Handy–Bessis bounds for the well 0.1x⁴ − 0.5x² − 8x

A particle on the whole line has H = p² + V, with V = 0.1x⁴ − 0.5x² − 8x and ħ = 2m = 1. Bound the lowest level, E₀.

Bounds, including derived ones, are rounded outwards (lower ones down, upper ones up). Widths come from the printed numbers.

The lowest state has no node, so μₜ = ∫xᵗψ dx are the moments of a positive measure. For a test function h, (H − E)h = R with
  R = −h″ + (0.1x⁴ − 0.5x² − 8x − E)h.
At E = E₀, ∫Rψ dx = 0. Taking h = xᵗ gives
  0.1μₜ₊₄ − 0.5μₜ₊₂ − 8μₜ₊₁ − Eμₜ − t(t − 1)μₜ₋₂ = 0
With μ₀ = 1, in terms of E, μ₁, μ₂ and μ₃,
  μ₄ = 10E + 80μ₁ + 5μ₂
  μ₅ = 10Eμ₁ + 80μ₂ + 5μ₃
  μ₆ = 20 + 50E + 400μ₁ + 25μ₂ + 10Eμ₂ + 80μ₃
  μ₇ = 800E + 6460μ₁ + 50Eμ₁ + 800μ₂ + 25μ₃ + 10Eμ₃

Their Hankel matrix must be positive. For instance,
  μ₂μ₄ − μ₃² = 10Eμ₂ + 80μ₁μ₂ + 5μ₂² − μ₃² ≥ 0
Where that fails, some h has R > 0, which the integral above forbids at E₀. At E = −19.4,
  h = x⁴ − 12x³ + 50x² − 85x + 55
  h″ = 12x² − 72x + 100
  R = 0.1x⁸ − 1.2x⁷ + 4.5x⁶ − 10.5x⁵ + 95.9x⁴ − 590.3x³ + 1610.5x² − 2017x + 967
R is positive, with minimum 1.0 at x ≈ 3.01. As h > 0 too, the local energy E + R/h exceeds E, and E₀ > −19.4 (Barta).
At E = −17,
  h = x⁶ − 18x⁵ + 127x⁴ − 445x³ + 817x² − 770x + 307
  h″ = 30x⁴ − 360x³ + 1524x² − 2670x + 1634
  R = 0.1x¹⁰ − 1.8x⁹ + 12.2x⁸ − 43.5x⁷ + 179.2x⁶ − 1176.5x⁵ + 5311.2x⁴ − 13356x³ + 18371.5x² − 12876x + 3585
R is positive, with minimum 1.2 at x ≈ 2.23. Here h changes sign at x ≈ 1.80 and 4.28. Kept only where h < 0, so that hR < 0, the test function is a trial state of energy below E, so E₀ < −17.
The table has the best bounds found as more moments are used, each with an exactly checked h. Diagonalization guides the search for E. The interval's width is relative to the first excitation energy, E₁ − E₀ ≈ 4.29.

moments up to | matrix size | E₀ | width | seconds
x⁴ | 3 | ≥ −20.5 | — | 0.02
x⁶ | 4 | ≥ −20.5 | — | 0.03
x⁸ | 5 | ≥ −19.1 | — | 0.03
x¹⁰ | 6 | [−19.0, −17.2] | 0.42 | 0.04
x¹² | 7 | [−18.48, −17.5] | 0.23 | 0.04
x¹⁴ | 8 | [−18.37, −18.00] | 0.086 | 0.05
x¹⁶ | 9 | [−18.29, −18.13] | 0.037 | 0.06
x²⁰ | 11 | [−18.217, −18.190] | 0.0063 | 0.09
x²⁴ | 13 | [−18.2005, −18.1958] | 0.0011 | 0.1
x²⁸ | 15 | [−18.19795, −18.19718] | 1.8×10⁻⁴ | 0.2
x³² | 17 | [−18.197714, −18.19758] | 3.1×10⁻⁵ | 0.2
x⁴⁰ | 21 | [−18.1976786, −18.1976753] | 7.7×10⁻⁷ | 0.4

Any positive factor may multiply both the measure and the test function, which changes the recursion. With moments up to x¹⁴, and factors scaled to the diagonalized state's size:

factor | E₀ | width
exp(−0.01x²) | [−18.35, −17.99] | 0.084
exp(−0.03x²) | [−18.31, −17.97] | 0.079
exp(−0.07x²) | [−18.27, −17.98] | 0.068

With the factor exp(−0.07x²),
  R = −h″ + 0.28xh′ + (0.1x⁴ − 0.5196x² − 8x + 0.14 − E)h
  0.1μₜ₊₄ − 0.5196μₜ₊₂ − 8μₜ₊₁ + [0.14(2t + 1) − E]μₜ − t(t − 1)μₜ₋₂ = 0
At E = −19,
  h = x⁶ − 10x⁵ + 30x⁴ − 30x³ + 70x² − 220x + 220
  h′ = 6x⁵ − 50x⁴ + 120x³ − 90x² + 140x − 220
  h″ = 30x⁴ − 200x³ + 360x² − 180x + 140
  R = 0.1x¹⁰ − x⁹ + 2.4804x⁸ − 5.804x⁷ + 92.232x⁶ − 451.812x⁵ + 803.428x⁴ − 845.088x³ + 2664.688x² − 5852.4x + 4070.8
R is positive, with minimum 5.3 at x ≈ 3.01. Also h > 0, so E₀ > −19.
At E = −17.9,
  h = x⁸ − 18x⁷ + 132x⁶ − 513x⁵ + 1168x⁴ − 1650x³ + 1479x² − 833x + 248.5
  h′ = 8x⁷ − 126x⁶ + 792x⁵ − 2565x⁴ + 4672x³ − 4950x² + 2958x − 833
  h″ = 56x⁶ − 756x⁵ + 3960x⁴ − 10260x³ + 14016x² − 9900x + 2958
  R = 0.1x¹² − 1.8x¹¹ + 12.6804x¹⁰ − 49.9472x⁹ + 212.4928x⁸ − 1314.4452x⁷ + 6192.0472x⁶ − 17786.68x⁵ + 30875.2416x⁴ − 32291.1732x³ + 20028.2794x² − 7348.56x + 1524.94
R is positive, with minimum 0.57 at x ≈ 2.48. Here h changes sign at x ≈ 1.41 and 4.18, so E₀ < −17.9.

moments up to | E₀ with this factor | width | seconds
x⁴ | ≥ −20.5 | — | 0.01
x⁶ | [−20.1, 8.7] | 6.7 | 0.04
x⁸ | [−19.3, −9.9] | 2.2 | 0.04
x¹⁰ | [−18.68, −16.5] | 0.51 | 0.04
x¹² | [−18.56, −17.95] | 0.14 | 0.04
x¹⁴ | [−18.27, −17.98] | 0.068 | 0.05
x¹⁶ | [−18.27, −18.164] | 0.025 | 0.07
x²⁰ | [−18.206, −18.188] | 0.0042 | 0.1
x²⁴ | [−18.1984, −18.1958] | 6.1×10⁻⁴ | 0.1
x²⁸ | [−18.19785, −18.19746] | 9.1×10⁻⁵ | 0.2
x³² | [−18.197717, −18.197660] | 1.3×10⁻⁵ | 0.2
x⁴⁰ | [−18.19767663, −18.1976754] | 2.9×10⁻⁷ | 0.4

Let E* be the lowest level for V = 0.1x⁴ − 0.5x² − 4x. With test functions exp(−0.07x²) h,
  R = −h″ + 0.28xh′ + (0.1x⁴ − 0.5196x² − 4x + 0.14 − E)h
  0.1μₜ₊₄ − 0.5196μₜ₊₂ − 4μₜ₊₁ + [0.14(2t + 1) − E]μₜ − t(t − 1)μₜ₋₂ = 0
  μ₄ = −1.4 + 10E + 40μ₁ + 5.196μ₂
  μ₅ = −4.2μ₁ + 10Eμ₁ + 40μ₂ + 5.196μ₃
  μ₆ = (795350 + 3247500E + 12990000μ₁ + 1249901μ₂ + 625000Eμ₂ + 2500000μ₃)/62500
At E = −8.6,
  h = x⁴ − 13x³ + 50x² − 50x + 27
  h′ = 4x³ − 39x² + 100x − 50
  h″ = 12x² − 78x + 100
  R = 0.1x⁸ − 1.3x⁷ + 4.4804x⁶ − 2.2452x⁵ + 38.58x⁴ − 298.56x³ + 638.9708x² − 481x + 135.98
R is positive, with minimum 2.1 at x ≈ 2.57. Also h > 0, so E* > −8.6.
At E = −5.5,
  h = x⁶ − 17x⁵ + 100x⁴ − 220x³ + 130x² − 60x + 80
  h′ = 6x⁵ − 85x⁴ + 400x³ − 660x² + 260x − 60
  h″ = 30x⁴ − 340x³ + 1200x² − 1320x + 260
  R = 0.1x¹⁰ − 1.7x⁹ + 9.4804x⁸ − 17.1668x⁷ + 36.36x⁶ − 411.368x⁵ + 1466.452x⁴ − 1574.424x³ − 195.568x² + 644.8x + 191.2
R is positive, with minimum 8.3 at x ≈ 1.47. Here h changes sign at x ≈ 1.10 and 3.66, so E* < −5.5.
Moments up to x⁴⁰ put E* in [−7.43053252, −7.4305314], and E* − E₀ in [10.76714288, 10.76714523].